Magnetization steps of spins 1/2 on a polyhedron of 20 triangles and 3 quadrilaterals

All 15 sites have spin s = 1/2. H = Σ J Sᵢ·Sⱼ over 36 bonds:
J = 1 on the path 1–2–…–15, 1–4, 1–5, 2–5, 2–7, 2–14, 2–15, 3–15, 4–9, 4–12, 4–15, 5–7, 5–9, 6–9, 7–10, 7–14, 8–10, 9–12, 10–12, 10–14, 11–14, 12–15, 13–15
Bound the lowest energy E(S) of each total spin. With M the total Sᶻ, which M are provably the ground state's in H − hM?

Bounds on E(S) are rounded outwards (lower ones down, upper ones up), and the largest ε is rounded up. Gaps, steps and percentages come from the printed numbers.

The polarized state has E(15/2) = 36×0.25 = 9. A magnon Σ uᵢS⁻ᵢ lowers this by ε if εuᵢ = Σⱼ J sⱼ(uᵢ − uⱼ). Here Σⱼ J sⱼ is 1.5 on {1,3,6,8,11,13} and 3 on {2,4,5,7,9,10,12,14,15}, which leads to ε(ε − 3/2)(ε − 2)(ε − 5/2)(ε − 7/2)²(ε − 4)(ε⁴ − (19/2)ε³ + (121/4)ε² − (297/8)ε + 15)² = 0. The largest ε is the top root of ε⁴ − (19/2)ε³ + (121/4)ε² − (297/8)ε + 15, just under 4.1983 (2-fold). Magnons are bosons whose hard cores and SᶻSᶻ repulsion (J > 0) only raise the energy, so E(15/2 − k) ≥ 9 − 4.1983k, and ε is the saturation field.

For S = 9/2, split H − 3M into solvable pieces and their symmetry images, whose minima add up to a lower bound. S(A) sums the spins on the sites A, and a ⊗ b → c gives the sizes of two spins and of their sum. M′ is a piece's own M:
  0.5 S₂·S(1,3) − 0.75M′ is least at 1/2 ⊗ 1 → 1/2: 0.5×(−1) − 0.75×(1/2) = −0.875; likewise S₄·S(1,3), S₇·S(6,8), S₉·S(6,8), S₁₂·S(11,13) and S₁₄·S(11,13)
  0.25 S(1,2,5)² − 0.75M′ is least at spin 1/2: 0.25×0.75 − 0.75×(1/2) = −0.1875 [12 images]
  0.25 S(2,5,7)² is least at spin 1/2: 0.25×0.75 = 0.1875; likewise S(2,14,15)², S(4,5,9)², S(4,12,15)², S(7,10,14)² and S(9,10,12)²
  0.25 S(2,7,14)² − 0.75M′ is least at spin 1/2: 0.25×0.75 − 0.75×(1/2) = −0.1875; likewise S(4,9,12)²
Bonds in several pieces get their full J: 2×0.5 = 1 on 1–2, 1–5, 2–5, 2–7 (and bonds equivalent by symmetry). The pieces' fields total 4×0.75 = 3 on every site. Subtract the squares' s(s+1) terms, 11.25. The sum is −6×0.875 − 12×0.1875 + 6×0.1875 − 2×0.1875 − 11.25 = −18, so at M = S, E(S) ≥ −18 + 3S.

A moment bound minimizes ⟨H⟩ requiring only ⟨O†O⟩ ≥ 0 for spin polynomials O of a given degree, and that S² acts as S(S+1) in the moments used. From degree 2 it also uses two facts about a sector's lowest state: ⟨[H, Sᵢ·Sⱼ×Sₖ]⟩ = 0, and ⟨[O, [H, O]]⟩ ≥ 0 for O = Σ c Sᵢ·Sⱼ. At S = 9/2 the sizes are 16 (<0.1 s) and 430 (0.9 s) moments. Certified bounds on E(S), with the pieces retuned for each S:
S | multiplets | magnons ≥ | pieces ≥ | degree 1 ≥ | degree 2 ≥ | trial ≤
13/2 | 14 | 4.801 | 4.500 | −4.759 | 4.649 | 4.802
11/2 | 90 | 0.603 | 0.000 | −7.749 | 0.741 | 0.932
9/2 | 350 | −3.595 | −4.500 | −10.111 | −2.381 | −2.132
7/2 | 910 | −7.794 | −7.500 | −11.892 | −4.797 | −4.359
5/2 | 1638 | −11.992 | −9.500 | −13.161 | −6.531 | −6.078
3/2 | 2002 | −16.190 | −10.500 | −13.986 | −7.567 | −7.228
1/2 | 1430 | −20.389 | −10.500 | −14.438 | −7.912 | −7.568

Relative to the spectrum's width, about 9 + 7.568 = 16.568, the worst gaps to the trial energies are 77% for magnons (at S = 1/2), 21% for pieces (at S = 5/2), 58% for degree 1 (at S = 13/2) and 2.7% for degree 2 (at S = 5/2).

M = S is lowest wherever its trial energy − hS is below the lower bound − hS′ of every other spin S′. That proves these steps below saturation:
  M = 1/2 between h = 0 and −7.567 + 7.568 = 0.001
  M = 3/2 between h = −7.228 + 7.912 = 0.684 and −6.531 + 7.228 = 0.697
  M = 9/2 between h = −2.132 + 4.797 = 2.665 and 0.741 + 2.132 = 2.873
  M = 11/2 between h = 0.932 + 2.381 = 3.313 and 4.801 − 0.932 = 3.869
  M = 13/2 between h = 4.802 − 0.741 = 4.061 and 9 − 4.802 = 4.198
The widest of these, at 11/15 of the full M, spans 13% of the saturation field. The table leaves M = 5/2 and 7/2 undecided.